The sixth electron miniband of a GaAs/AlGaAs superlattice with ten layers in 44.5 nm

At zero in-plane momentum, an electron's envelope u(z) has H = −(d/dz) p (d/dz) + V, with p = (38.1/m) meV nm² for a relative mass m. These model layers repeat without end:

layer | material | d (nm) | V (meV) | m
1 | Al0.3Ga0.7As | 2.5 | 250 | 0.092
2 | GaAs | 5 | 0 | 0.067
3 | Al0.3Ga0.7As | 1 | 250 | 0.092
4 | GaAs | 5 | 0 | 0.067
5 | Al0.3Ga0.7As | 3 | 250 | 0.092
6 | GaAs | 8 | 0 | 0.067
7 | Al0.3Ga0.7As | 3 | 250 | 0.092
8 | GaAs | 8 | 0 | 0.067
9 | Al0.3Ga0.7As | 2 | 250 | 0.092
10 | GaAs | 7 | 0 | 0.067

Enclose miniband 6 for all Bloch vectors, in meV.

All bounds are rounded outwards (lower ones down, upper ones up). Widths, gaps and percentages come from the printed bounds.

A free (Neumann) cut lets u jump, so it can only lower the levels. A hard (Dirichlet) one forces u = 0, and can only raise them. Neither leaves any dependence on the Bloch vector. Cutting all ten interfaces leaves boxes with levels V + p(jπ/d)², from j = 0 if free and j = 1 if hard. Here p ≈ 414.13, 568.66, 414.13, 568.66, 414.13, 568.66, 414.13, 568.66, 414.13, 568.66 and pπ²/d² ≈ 654.0, 224.5, 4087, 224.5, 454.1, 87.69, 454.1, 87.69, 1022, 114.5. Rounded outwards, the free levels start 0, 0, 0, 0, 0, 87, 87 and the hard ones 88, 88, 115, 225, 225, 351, 351.

Cutting through the middles of layers 1, 3, 5, 7 and 9 leaves five wells.

between layers | lowest free levels ≥ | lowest hard levels ≤
1 and 3 | 46.8, 234.8 | 116.2, 472.1
3 and 5 | 48.6, 235.6 | 111.9, 452.7
5 and 7 | 36.8, 143.6 | 47.4, 191.0, 432.2
7 and 9 | 34.2, 138.7, 309.4 | 50.1, 202.1
9 and 1 | 39.1, 161.2 | 62.9, 254.4

Sorted, these put miniband 6 in [138.7, 191.0] and miniband 7 above 143.6, which doesn't separate them.

Each level is certified by a count. A layer's solution with end values u and w gives ⟨H − E⟩ = a(u² + w²) − 2buw, where q = √(|E − V|/p), a = pq cot qd and b = pq/sin qd (hyperbolic if E < V). Adding these forms gives an exact Schur complement, a cyclic matrix in which neighbouring interfaces couple by −b (the last by +b if u is antiperiodic). So the levels below E number Σ ⌊qd/π⌋, over layers with E > V, plus that matrix's negative pivots (Wittrick–Williams).

By Floquet theory the bottom of miniband 6 is the sixth antiperiodic level. At E = 150.5, with p and q unrounded in the later columns:

layer | E − V | q | qd | a | b
1 | −99.5 | 0.4902 | 1.225 | 241.30 | 130.46
2 | 150.5 | 0.5144 | 2.572 | −457.07 | 542.68
3 | −99.5 | 0.4902 | 0.490 | 446.78 | 398.00
4 | 150.5 | 0.5144 | 2.572 | −457.07 | 542.68
5 | −99.5 | 0.4902 | 1.470 | 225.63 | 98.50
6 | 150.5 | 0.5144 | 4.116 | 198.77 | −353.68
7 | −99.5 | 0.4902 | 1.470 | 225.63 | 98.50
8 | 150.5 | 0.5144 | 4.116 | 198.77 | −353.68
9 | −99.5 | 0.4902 | 0.980 | 269.50 | 177.27
10 | 150.5 | 0.5144 | 3.601 | 591.12 | −659.55

From the interface before layer 1, the diagonal is 832.42, −215.77, −10.29, −10.29, −231.44, 424.40, 424.40, 424.40, 468.27, 860.62 and the corner entry −659.55. These rounded entries have pivots 832, −236, 1236, −138, 1896, 419, 126, 347, 108, 4.7, of the same signs as the exact ones, so the count is 3 + 2 = 5 and the bottom is above 150.5.

The top of miniband 6 is the sixth periodic level. At E = 152.2:

layer | E − V | q | qd | a | b
1 | −97.8 | 0.4860 | 1.215 | 240.12 | 130.97
2 | 152.2 | 0.5173 | 2.587 | −474.65 | 558.43
3 | −97.8 | 0.4860 | 0.486 | 446.23 | 398.27
4 | 152.2 | 0.5173 | 2.587 | −474.65 | 558.43
5 | −97.8 | 0.4860 | 1.458 | 224.30 | 99.04
6 | 152.2 | 0.5173 | 4.139 | 190.07 | −350.25
7 | −97.8 | 0.4860 | 1.458 | 224.30 | 99.04
8 | 152.2 | 0.5173 | 4.139 | 190.07 | −350.25
9 | −97.8 | 0.4860 | 0.972 | 268.50 | 177.73
10 | 152.2 | 0.5173 | 3.621 | 565.31 | −637.28

From the interface before layer 1, the diagonal is 805.43, −234.53, −28.42, −28.42, −250.35, 414.37, 414.37, 414.37, 458.57, 833.81 and the corner entry 637.28. These rounded entries have pivots 805, −256, 1191, −162, 1679, 409, 114, 328, 85.0, −1.4, of the same signs as the exact ones, so the count is 3 + 3 = 6 and the top is below 152.2.

Bisecting on the same count gives the levels for each choice of cut:

cut at | bottom ≥ | top ≤ | excess over the last row's width | time
every interface | 87 | 351 | 1.7×10⁴% | –
every barrier | 138.7 | 191.0 | 3189% | 1.2 s
middle of layer 1 only | 148.95 | 152.70 | 136% | 0.2 s on average
middle of layer 2 only | 113.0 | 170.2 | 3497% | –
middle of layer 3 only | 150.56 | 152.20 | 3.1% | –
middle of layer 4 only | 113.5 | 169.5 | 3422% | –
middle of layer 5 only | 146.28 | 153.83 | 375% | –
middle of layer 6 only | 101.4 | 164.9 | 3894% | –
middle of layer 7 only | 149.3 | 166.4 | 975% | –
middle of layer 8 only | 100.8 | 154.2 | 3258% | –
middle of layer 9 only | 143.8 | 159.8 | 906% | –
middle of layer 10 only | 102.2 | 168.9 | 4095% | –
no cut | 150.59 | 152.18 | – | 0.1 s

The free cut in layer 9 loses about 6.8 at the bottom. Adding γu² just after it and subtracting γu² just before it changes nothing in the uncut crystal, but makes the bound 148.17 at γ = −61, 150.58 at γ = −120 and 119.31 at γ = −240 meV nm. These γ are chosen from the uncut crystal's edge state, as about half, once and twice its p(du/dz)/u ≈ −122 there.

With no cut, the bottom is also at most 150.60 and the top at least 152.17, so the width lies in [1.57, 1.59]. Miniband 5 ends in [100.76, 100.77], so the gap below lies in [49.82, 49.84]. Miniband 7 starts in [170.15, 170.16], so the gap above lies in [17.97, 17.99].